An electron in a layer with an electric field and a magnetic field: local-energy bounds

In effective atomic units, H = −½ d²/dz² + ½z + 0.125z² acts in the 1D continuum region 0 < z < 2, with ψ = 0 on both walls. The electric force is 0.5, towards the left wall. A magnetic field B = 0.5 lies in the plane of the walls, and the momentum along them centres its parabola at z = 0. Bound E, the second level, from both sides.

Bounds, including intermediate ones, are rounded outwards (lower ones down, upper ones up). Gaps and shortfalls come from the printed numbers.

Since ½z + 0.125z² ≥ 0, and the second level without it is at least 4.934, E ≥ 4.934.

Put z = 2x and write ψ = f(x). On 0 < x < 1,
  Hf = [−f″ + (8x + 4x²)f]/8.
The boundary conditions are f(0) = 0 and f(1) = 0. Any such f with one simple node and a bounded local energy e = Hf/f is the second eigenfunction of H − e, with eigenvalue 0, so E lies between the extremes of e. The node is put at x = 1/2. For e to stay finite, f needs f″(0) = 0, f″(1) = 0 and f″(1/2) = 0.

The simplest choice is f = x − 10x³ + 15x⁴ − 6x⁵ = x(1 − x)(1 − 2x)(1 + 3x − 3x²). Then e = (15 + 2x + 7x² − 3x³ − 3x⁴)/(2 + 6x − 6x²), which is least near x = 0.41 and greatest at x = 1, so 4.84 ≤ E ≤ 9.

Degree 7 allows:
  f = x(1 − x)(1 − 2x)(1 + 3x + x² − 8x³ + 4x⁴) = x − 6x³ − 5x⁴ + 30x⁵ − 28x⁶ + 8x⁷,
  f′ = 1 − 18x² − 20x³ + 150x⁴ − 168x⁵ + 56x⁶,
  f″ = −36x − 60x² + 600x³ − 840x⁴ + 336x⁵,
  8·Hf = 36x + 68x² − 596x³ + 792x⁴ − 400x⁵ + 220x⁶ − 104x⁷ − 48x⁸ + 32x⁹,
  e = (9 + 44x − 35x² + 5x³ − 15x⁴ + 4x⁶)/(2 + 6x + 2x² − 16x³ + 8x⁴).
Expand both polynomials in x^j(1 − x)^(6 − j):
j | numerator | denominator | ratio
0 | 9 | 2 | 4.50
1 | 98 | 18 | 5.44
2 | 320 | 62 | 5.16
3 | 485 | 92 | 5.27
4 | 365 | 62 | 5.89
5 | 119 | 18 | 6.61
6 | 12 | 2 | 6.00
The denominators are positive, so f has no other zero and e is a weighted mean of the ratios. Rows 0 and 5, rounded outwards, prove 4.50 ≤ E ≤ 6.62.

The next level is Δ ≈ 6.17 higher. Polynomials that share a numerical solution's node, near x = 0.4812, are fitted to flatten e about its energy. Checked exactly, they give:
degree | lower | upper | gap/Δ | seconds
7 | 4.7 | 6.5 | 0.29 | 0.007
9 | 5.568 | 5.630 | 0.010 | 0.01
11 | 5.5995 | 5.6019 | 3.9e-4 | 0.02
13 | 5.600719 | 5.600792 | 1.2e-5 | 0.03
16 | 5.600755797 | 5.600755874 | 1.2e-8 | 0.05

At E ≈ 5.601 the eigenfunction's series begins x − 7.47x³ + 0.667x⁴ + 16.9x⁵, and f begins x − 6x³ − 5x⁴ + 30x⁵. The printed f of degree 7 has ⟨z⟩ ≈ 1.000, against 1.015 for the eigenfunction (both uncertified). Its bounds are 0.34 Δ apart, while its mean energy is only 9.0e-4 Δ below E (from unrounded values). With the node held at 1/2, the fit of degree 16 gives only 5.0 ≤ E ≤ 6.2, a gap of 0.19 Δ. The comparison bound falls short of the best upper bound by 0.11 Δ (potential's minimum).

Local-energy bounds on the same level with ∂ψ/∂z = −σψ at z = 2:
σ | lower | upper
0 | 3.5040 | 3.5041
0.5 | 3.7699 | 3.7700
5 | 4.8817 | 4.8818
∞ (ψ = 0) | 5.6007 | 5.6008